Zero-energy scattering off a soft barrier

(a) In three dimensions H = −∇² + V (ħ²/2m = 1), with V = 4 − 2r² for r < 1 and V = 0 beyond. The regular zero-energy solution with ℓ = 1 has the radial part r(1 − a/r³) outside. Enclose a.
(b) As in (a), with V = 6 − 2r² in place of 4 − 2r².
(c) As in (a), with V = 8 − 2r² in place of 4 − 2r².

Bounds are rounded outwards (lower ones down, upper ones up). Gaps and percentages come from the rounded numbers as printed.

(a) Write that part as rf. Then f + Kf = 1, where K takes each rⁿ in Vf to ((n + 5)/3 − rⁿ⁺²)/((n + 2)(n + 5)). K is positive for the product (f, g) = (1/3)∫Vfg r⁴dr, and a = (1, (1 + K)⁻¹1). The Born terms are mₖ = (1, Kᵏ1).

m₀ = (1, 1) = 4/15 − 2/21 = 6/35. As K ≥ 0, a ≤ 6/35 < 0.171429.

K1 = 1/2 − 2r²/5 + r⁴/14, so m₁ = (1, K1) = 2/15 − 13/105 + 38/945 − 1/231 = 472/10395. Schwinger's a ≥ 2(1, g) − (g, (1 + K)g) with constant g gives a ≥ m₀²/(m₀ + m₁) = (6/35)²/(322/1485) = 5346/39445 > 0.135530.

m₂ = (K1, K1) = 1/15 − 1/10 + 302/4725 − 11/525 + 11/3185 − 1/4410 = 5528/429975. The same step on m₀ − a = (1, K(1 + K)⁻¹1) gives a ≤ m₀ − m₁²/(m₁ + m₂) = 6/35 − (472/10395)²/(91856/1576575) < 0.136042.

So 0.135530 ≤ a ≤ 0.136042, a gap of 0.38% of a itself. Numerically (uncertified) a ≈ 0.1360105. On the same scale the lower bound misses it by 0.35%, and the upper bounds 0.171429 and 0.136042 by 26% and 0.023%. The partial sums of the Born series Σ(−1)ᵏmₖ are 0.171, 0.126 and 0.139.

(b) m₀ = (1, 1) = 2/5 − 2/21 = 32/105. As K ≥ 0, a ≤ 32/105 < 0.30477.

K1 = 5/6 − 3r²/5 + r⁴/14, so m₁ = (1, K1) = 1/3 − 79/315 + 19/315 − 1/231 = 32/231. Schwinger's a ≥ 2(1, g) − (g, (1 + K)g) with constant g gives a ≥ m₀²/(m₀ + m₁) = (32/105)²/(512/1155) = 22/105 > 0.20952.

m₂ = (K1, K1) = 5/18 − 19/54 + 853/4725 − 773/17325 + 33/6370 − 1/4410 = 315904/4729725. The same step on m₀ − a = (1, K(1 + K)⁻¹1) gives a ≤ m₀ − m₁²/(m₁ + m₂) = 32/105 − (32/231)²/(971104/4729725) < 0.21130.

So 0.20952 ≤ a ≤ 0.21130, a gap of 0.84% of a itself. Numerically (uncertified) a ≈ 0.211128. On the same scale the lower bound misses it by 0.76%, and the upper bounds 0.30477 and 0.21130 by 44% and 0.081%. The partial sums of the Born series Σ(−1)ᵏmₖ are 0.305, 0.166 and 0.233.

(c) m₀ = (1, 1) = 8/15 − 2/21 = 46/105. As K ≥ 0, a ≤ 46/105 < 0.43810.

K1 = 7/6 − 4r²/5 + r⁴/14, so m₁ = (1, K1) = 28/45 − 131/315 + 76/945 − 1/231 = 2936/10395. Schwinger's a ≥ 2(1, g) − (g, (1 + K)g) with constant g gives a ≥ m₀²/(m₀ + m₁) = (46/105)²/(214/297) > 0.26636.

m₂ = (K1, K1) = 98/135 − 227/270 + 764/2025 − 1327/17325 + 22/3185 − 1/4410 = 109288/567567. The same step on m₀ − a = (1, K(1 + K)⁻¹1) gives a ≤ m₀ − m₁²/(m₁ + m₂) = 46/105 − (2936/10395)²/(1347968/2837835) < 0.27015.

So 0.26636 ≤ a ≤ 0.27015, a gap of 1.4% of a itself. Numerically (uncertified) a ≈ 0.269668. On the same scale the lower bound misses it by 1.2%, and the upper bounds 0.43810 and 0.27015 by 62% and 0.18%. The partial sums of the Born series Σ(−1)ᵏmₖ are 0.438, 0.156 and 0.348.